Free energy of the spin-½ transverse-field Ising ferromagnet on the square lattice with two types of bond at T = 3

The infinite square lattice has sites A and B in each cell (x,y). With a bare letter meaning cell 0, the bonds of type 1 are the translates of A–A(0,1) and A–B; those of type 2 are the translates of A–B(−1,0) and B–B(0,1). Each site has Pauli matrices X, Y, Z, and H is the sum of −XᵢXⱼ over bonds of type 1, −(1/2) XᵢXⱼ over bonds of type 2 and −Zᵢ over sites. Bound f = −T ln tr e^(−H/T) per site.

Bounds are rounded outwards (lower ones down, upper ones up). Gaps and their scale Δ come from the printed numbers, and Δ is rounded up.

Cover the lattice with copies of a tile of N sites. The product of their Gibbs states gives Nf ≤ −T ln tr e^(−H_tile/T) + ⟨cut bonds⟩ (Gibbs–Bogoliubov).

The tile 1 = A, 2 = B has these levels.
even number of ↓: on ↑↑, ↓↓, [−2, −1; −1, 2] gives −√5, √5
odd number of ↓: on ↑↓, ↓↑, [0, −1; −1, 0] gives −1, 1
The trace is e^(0.74536) + e^(1/3) + e^(−1/3) + e^(−0.7454) ≈ 4.6939, and the cut bonds average zero, so f ≤ −2.3193.

The tile 1 = A(0,−1), 2 = B(0,−1), 3 = A, 4 = B, repeated by (1,0) and (0,2), has these levels.
even number of ↓: the characteristic polynomial has the factor 64E⁶ − 1840E⁴ + 6796E² − 49, and the levels are −4.940, −2.084, −1/2, −0.085, 0.085, 1/2, 2.084, 4.940
odd number of ↓: −4.420, −2.333, −1.800, −0.886, 0.886, 1.800, 2.333, 4.420
With them unrounded, the trace is e^(1.65) + e^(1.47) + e^(0.78) + e^(0.69) + e^(0.60) + … ≈ 23.60, so f ≤ −2.3709.

These are the bounds from the tiles found to keep the most squared coupling, with times that leave out that search.
N | bonds kept | f ≤ | time
2 | 1 of 4 | −2.3193 | <0.01 s
4 | 4 of 8 | −2.3709 | <0.01 s
6 | 7 of 12 | −2.3882 | 0.01 s
8 | 10 of 16 | −2.3969 | 0.03 s
10 | 13 of 20 | −2.4021 | 0.3 s

Now order the sites by y, then x, then letter. Give each a shield, a few earlier sites, and let h be its bonds to earlier sites plus its field. By strong subadditivity, f is at least the mean over sites of ⟨h⟩ − T[S(site and shield) − S(shield)]. Each term alone is at least −T ln λmax(R), where R is e^(−h/T) traced over the site.
A has the earlier neighbours B(−1,0), A(0,−1), and R has eigenvalues 2.141 (×2), 2.372 (×2). Its shield then grows by B(0,−1), A(1,−1).
B has the earlier neighbours A, B(0,−1), and R has eigenvalues 2.141 (×2), 2.372 (×2). Its shield then grows by A(1,−1), B(1,−1).
So −(3/2) ln(2.372 × 2.372) gives f ≥ −2.60. The Markov entropy decomposition instead minimizes that mean over density matrices that agree wherever their images under H's symmetries overlap, with shields grown to k sites. Its gap to the best tiling's f ≤ −2.4021 is given relative to Δ = 0.375, the most that the best lower bound lets f lie below −T ln 2.
k | unknown averages | f ≥ | gap/Δ | time
2 | 34 | −2.5704 | 45% | 0.1 s
3 | 124 | −2.4763 | 20% | 0.2 s
4 | 496 | −2.4538 | 14% | 0.9 s

These are some uncertified averages in the density matrices that attain those bounds, with a dash where none of them holds the sites.
average | k = 2 | k = 3 | k = 4
⟨XX⟩ on A, A(0,1) | 0.430 | 0.367 | 0.345
⟨XX⟩ on A, B | 0.428 | 0.386 | 0.353
⟨XX⟩ on A, B(−1,0) | 0.426 | 0.299 | 0.221
⟨XX⟩ on B, B(0,1) | 0.424 | 0.243 | 0.213
⟨Z⟩ on A | 0.251 | 0.271 | 0.278
⟨Z⟩ on B | 0.272 | 0.292 | 0.298
⟨XX⟩ on A, B(0,−1) | 0.933 | 0.298 | 0.202
⟨XX⟩ on B(−1,0), A(0,−1) | 0.933 | 0.377 | 0.178
⟨XX⟩ on B(−1,0), B(0,−1) | – | 0.914 | 0.309

For comparison, the high-temperature series −T ln 2 − (9/8)T⁻¹ + (53/192)T⁻³ is no bound. It is set beside the bounds on f here.
T | k = 3 ≥ | tiles ≤ | series
12 | −8.414 | −8.400 | −8.411
6 | −4.355 | −4.324 | −4.345
3 | −2.477 | −2.402 | −2.444
3/2 | −1.795 | −1.627 | −1.708
3/4 | −1.679 | −1.418 | −1.366